Building Bazley's bound for ¹A₁, ³A₁ and ³B₂ in two electrons on charges 3/2, 1/2, 1/2 and 1/2 (60° rhombus, R = 2.5 bohr)

Two electrons move in the continuum around fixed point charges: X(1), X(2), X(3) and X(4) go round a rhombus of side R, whose angle at X(1) is 60°, where R = 2.5. In atomic units Ĥ = h₁ + h₂ + 1/r₁₂, with h = −∇²/2 − (3/2)/r_X(1) − (1/2)/r_X(2) − (1/2)/r_X(3) − (1/2)/r_X(4). Energies omit the Coulomb energy among the centres, 3·(1/4)/2.5 + 2·(3/4)/2.5 + (3/4)/4.33 ≈ 1.073. The point group is C2v, with X(1) at (0, 0, 1.44), X(2) at (0, 1.25, −0.72), X(3) at (0, 0, −2.89) and X(4) at (0, −1.25, −0.72). In each of the sectors ¹A₁ (totally symmetric), ³A₁ and ³B₂ (transforming like y), the levels are E₀ ≤ E₁ ≤ …, with each multiplet counted once. Which configurations carry the lower bound on E₀?

Bounds are rounded outwards (lower ones down, upper ones up). Gaps and percentages come from the printed numbers.

The states of h below −0.217 are counted by the eigenvalues above 1 of its Birman–Schwinger kernel. Expanding that in 1540 Sturmians, with a bound on the rest, shows that eigenvalue number 30 is at most 0.966, so there are only 29: 12×a₁ + 7×b₂ + 7×b₁ + 3×a₂. Gaussian orbitals |i⟩ approximate those, and 5×a₁ + 2×b₂ + 2×b₁ + a₂ more, marked °, allow for correlation. Bounds on their residuals prove h ≥ Σ eᵢ|i⟩⟨i| − 0.217(1 − P), where P projects on all 39. These are the main ones used below, with their radius about the centre of charge, their mean inverse distance from each kind of centre (which shows where they sit) and their e:

orbital | √⟨r²⟩ | ⟨1/r_X(1)⟩ | ⟨1/r_X(2)⟩ | ⟨1/r_X(3)⟩ | e
1a₁ | 1.74 | 1.47 | 0.43 | 0.24 | −1.6547
2a₁ | 2.23 | 0.48 | 0.61 | 0.48 | −1.0192
1b₂ | 2.62 | 0.42 | 0.52 | 0.29 | −0.8029
3a₁ | 3.6 | 0.36 | 0.37 | 0.54 | −0.6292
4a₁ | 3.9 | 0.43 | 0.28 | 0.26 | −0.5977
2b₂ | 3.8 | 0.34 | 0.34 | 0.28 | −0.5107
5a₁ | 5.0 | 0.27 | 0.27 | 0.24 | −0.4491
3b₂ | 5.7 | 0.23 | 0.26 | 0.19 | −0.3980
7a₁ | 7.2 | 0.20 | 0.18 | 0.18 | −0.3259
8a₁ | 6.4 | 0.23 | 0.21 | 0.23 | −0.3144
4b₂ | 6.1 | 0.20 | 0.20 | 0.22 | −0.2984
7b₂ | 9.7 | 0.14 | 0.15 | 0.13 | −0.2369
13a₁° | 4.7 | 0.48 | 0.36 | 0.38 | −0.1622
14a₁° | 4.8 | 0.69 | 0.36 | 0.41 | −0.1346
9b₂° | 5.0 | 0.44 | 0.54 | 0.25 | −0.0395
17a₁° | 4.2 | 1.10 | 0.39 | 0.29 | −0.0247

Without repulsion a configuration has its bare energy, the sum of its e. A state with an electron outside P is only known to lie above −1.6547 − 0.217 = −1.8717, a ceiling on every bound from these orbitals. Bazley's projection restores part of the repulsion: by Cauchy–Schwarz, 1/r₁₂ is at least the operator that is (Q r₁₂ Q)⁻¹ on a set Q of configurations and 0 elsewhere, so that replacement lowers every level. A bound is set either by an eigenvalue of the matrix inside Q or by something left outside. Q starts from the lowest configuration. Each later step adds the lowest one outside if that holds the bound down, and otherwise the one that gains most at that step. The first few give a certificate: with their bare energies D on a diagonal and a rounded matrix M ≥ Q r₁₂ Q, completing squares in D + M⁻¹ − x leaves as many negative ones as there are eigenvalues below x. That is done with the exact M⁻¹ and shown rounded, without terms under 0.0005, and rounding M and x can leave it a little below the table's row for the same configurations. The conclusions use each table's last row, and not these short certificates.

¹A₁ has 17·18/2 (a₁⊗a₁) + 9·10/2 (b₂⊗b₂) + 9·10/2 (b₁⊗b₁) + 4·5/2 (a₂⊗a₂) = 253 configurations. From above, 256 correlated Gaussians give −2.5605, which leaves 0.7489 to recover from bare (1a₁)².

added to Q | its bare energy | bound set by | E₀ ≥ | recovered
(1a₁)² | −1.6547 − 1.6547 = −3.3094 | 1a₁ 2a₁ | −2.6739 | 84.9%
1a₁ 2a₁ | −1.6547 − 1.0192 = −2.6739 | Q's matrix | −2.6448 | 88.7%
1a₁ 4a₁ | −1.6547 − 0.5977 = −2.2524 | Q's matrix | −2.6360 | 89.9%
1a₁ 17a₁° | −1.6547 − 0.0247 = −1.6794 | Q's matrix | −2.6322 | 90.4%
1a₁ 14a₁° | −1.6547 − 0.1346 = −1.7893 | Q's matrix | −2.6283 | 90.9%
1a₁ 8a₁ | −1.6547 − 0.3144 = −1.9691 | Q's matrix | −2.6256 | 91.3%
(2a₁)² | −1.0192 − 1.0192 = −2.0384 | Q's matrix | −2.6232 | 91.6%
all 253 |  | Q's matrix | −2.5907 | 96.0%

For the first three, with x = −2.637:

rows of M | rows of M⁻¹, to four decimals | diagonal of D + M⁻¹ − x
1.501  −0.374  −0.366 | 0.7097  0.0989  0.0772 | 0.0373
−0.374  2.813  −0.165 | 0.0989  0.3702  0.0272 | 0.3333
−0.366  −0.165  3.575 | 0.0772  0.0272  0.2889 | 0.6735

The quadratic form is about 0.673(v₃ + 0.115v₁ + 0.040v₂)² + 0.332(v₂ + 0.288v₁)² + 0.0008v₁². Outside Q nothing is below 1a₁ 3a₁ at −2.2839, so E₀ ≥ −2.637, against the table's −2.6360.

³A₁ has 17·16/2 (a₁⊗a₁) + 9·8/2 (b₂⊗b₂) + 9·8/2 (b₁⊗b₁) + 4·3/2 (a₂⊗a₂) = 214 configurations. From above, 256 correlated Gaussians give −2.3312, which leaves 0.3427 to recover from bare 1a₁ 2a₁.

added to Q | its bare energy | bound set by | E₀ ≥ | recovered
1a₁ 2a₁ | −1.6547 − 1.0192 = −2.6739 | Q's matrix | −2.3518 | 94.0%
2a₁ 3a₁ | −1.0192 − 0.6292 = −1.6484 | Q's matrix | −2.3484 | 95.0%
1a₁ 3a₁ | −1.6547 − 0.6292 = −2.2839 | Q's matrix | −2.3459 | 95.7%
1a₁ 5a₁ | −1.6547 − 0.4491 = −2.1038 | Q's matrix | −2.3448 | 96.0%
2a₁ 13a₁° | −1.0192 − 0.1622 = −1.1814 | Q's matrix | −2.3438 | 96.3%
2a₁ 7a₁ | −1.0192 − 0.3259 = −1.3451 | Q's matrix | −2.3426 | 96.7%
1a₁ 17a₁° | −1.6547 − 0.0247 = −1.6794 | Q's matrix | −2.3417 | 96.9%
all 214 |  | Q's matrix | −2.3342 | 99.1%

For the first three, with x = −2.347:

rows of M | rows of M⁻¹, to four decimals | diagonal of D + M⁻¹ − x
3.11  −0.42  −0.70 | 0.3388  0.0322  0.0571 | 0.0119
−0.42  4.01  0.23 | 0.0322  0.2533  −0.0089 | 0.9519
−0.70  0.23  4.02 | 0.0571  −0.0089  0.2592 | 0.3223

The quadratic form is about 0.952(v₂ + 0.034v₁ − 0.009v₃)² + 0.322(v₃ + 0.178v₁)² + 0.0005v₁². Outside Q nothing is below 1a₁ 4a₁ at −2.2524, so E₀ ≥ −2.347, against the table's −2.3459.

³B₂ has 17·9 (a₁⊗b₂) + 9·4 (b₁⊗a₂) = 189 configurations. From above, 256 correlated Gaussians give −2.1064, which leaves 0.3512 to recover from bare 1a₁ 1b₂.

added to Q | its bare energy | bound set by | E₀ ≥ | recovered
1a₁ 1b₂ | −1.6547 − 0.8029 = −2.4576 | 1a₁ 2b₂ | −2.1654 | 83.2%
1a₁ 2b₂ | −1.6547 − 0.5107 = −2.1654 | Q's matrix | −2.1269 | 94.2%
1a₁ 3b₂ | −1.6547 − 0.3980 = −2.0527 | Q's matrix | −2.1246 | 94.8%
1b₂ 4a₁ | −0.8029 − 0.5977 = −1.4006 | Q's matrix | −2.1224 | 95.4%
1a₁ 9b₂° | −1.6547 − 0.0395 = −1.6942 | Q's matrix | −2.1211 | 95.8%
2a₁ 2b₂ | −1.0192 − 0.5107 = −1.5299 | Q's matrix | −2.1199 | 96.2%
1a₁ 7b₂ | −1.6547 − 0.2369 = −1.8916 | Q's matrix | −2.1187 | 96.5%
all 189 |  | Q's matrix | −2.1099 | 99.0%

For the first three, with x = −2.126:

rows of M | rows of M⁻¹, to four decimals | diagonal of D + M⁻¹ − x
3.02  −0.41  −0.64 | 0.3436  0.0336  0.0376 | 0.0120
−0.41  3.84  0.32 | 0.0336  0.2649  −0.0114 | 0.2255
−0.64  0.32  5.57 | 0.0376  −0.0114  0.1845 | 0.2578

The quadratic form is about 0.258(v₃ + 0.146v₁ − 0.044v₂)² + 0.225(v₂ + 0.156v₁)² + 0.0011v₁². Outside Q nothing is below 1a₁ 4b₂ at −1.9531, so E₀ ≥ −2.126, against the table's −2.1246.

Taking out of the full Q every configuration with an orbital of one symmetry lowers the bounds by:

orbitals | ¹A₁ | ³A₁ | ³B₂
a₁ | 0.7187 (to bare (1a₁)²) | 0.3397 (to bare 1a₁ 2a₁) | 0.3477 (to bare 1a₁ 1b₂)
b₂ | 0.0078 | 0.0013 | 0.3477 (to bare 1a₁ 1b₂)
b₁ | 0.0074 | 0.0009 | 0.0012
a₂ | 0.0002 | under 0.0001 | 0.0012

The full bounds took 21 s. In the vector that attains each (uncertified), the slack comes from the projected repulsion and from replacing h by e. Those two parts reach from the unrounded bound up to that vector's own true energy, and so need not add up to the gap to the Gaussians' upper bound. That gap is also given relative to the ionization energy (the ion's ground energy, from a separate trial function, less this level's upper bound: −1.654 + 2.560 = 0.906 for ¹A₁, −1.654 + 2.331 = 0.677 for ³A₁, −1.654 + 2.106 = 0.452 for ³B₂).

sector | leading weights | true − projected repulsion | ⟨h₁ + h₂⟩ − bare | gap
¹A₁ | (1a₁)² 0.859, 1a₁ 2a₁ 0.104, 1a₁ 4a₁ 0.018 | 0.6398 − 0.6051 = 0.0347 | 0.0049 | 0.0302 (3.3%)
³A₁ | 1a₁ 2a₁ 0.948, 1a₁ 3a₁ 0.040, 1a₁ 5a₁ 0.0038 | 0.3171 − 0.3151 = 0.0020 | 0.0016 | 0.0030 (0.44%)
³B₂ | 1a₁ 1b₂ 0.924, 1a₁ 3b₂ 0.035, 1a₁ 2b₂ 0.031 | 0.3195 − 0.3165 = 0.0030 | 0.0017 | 0.0035 (0.77%)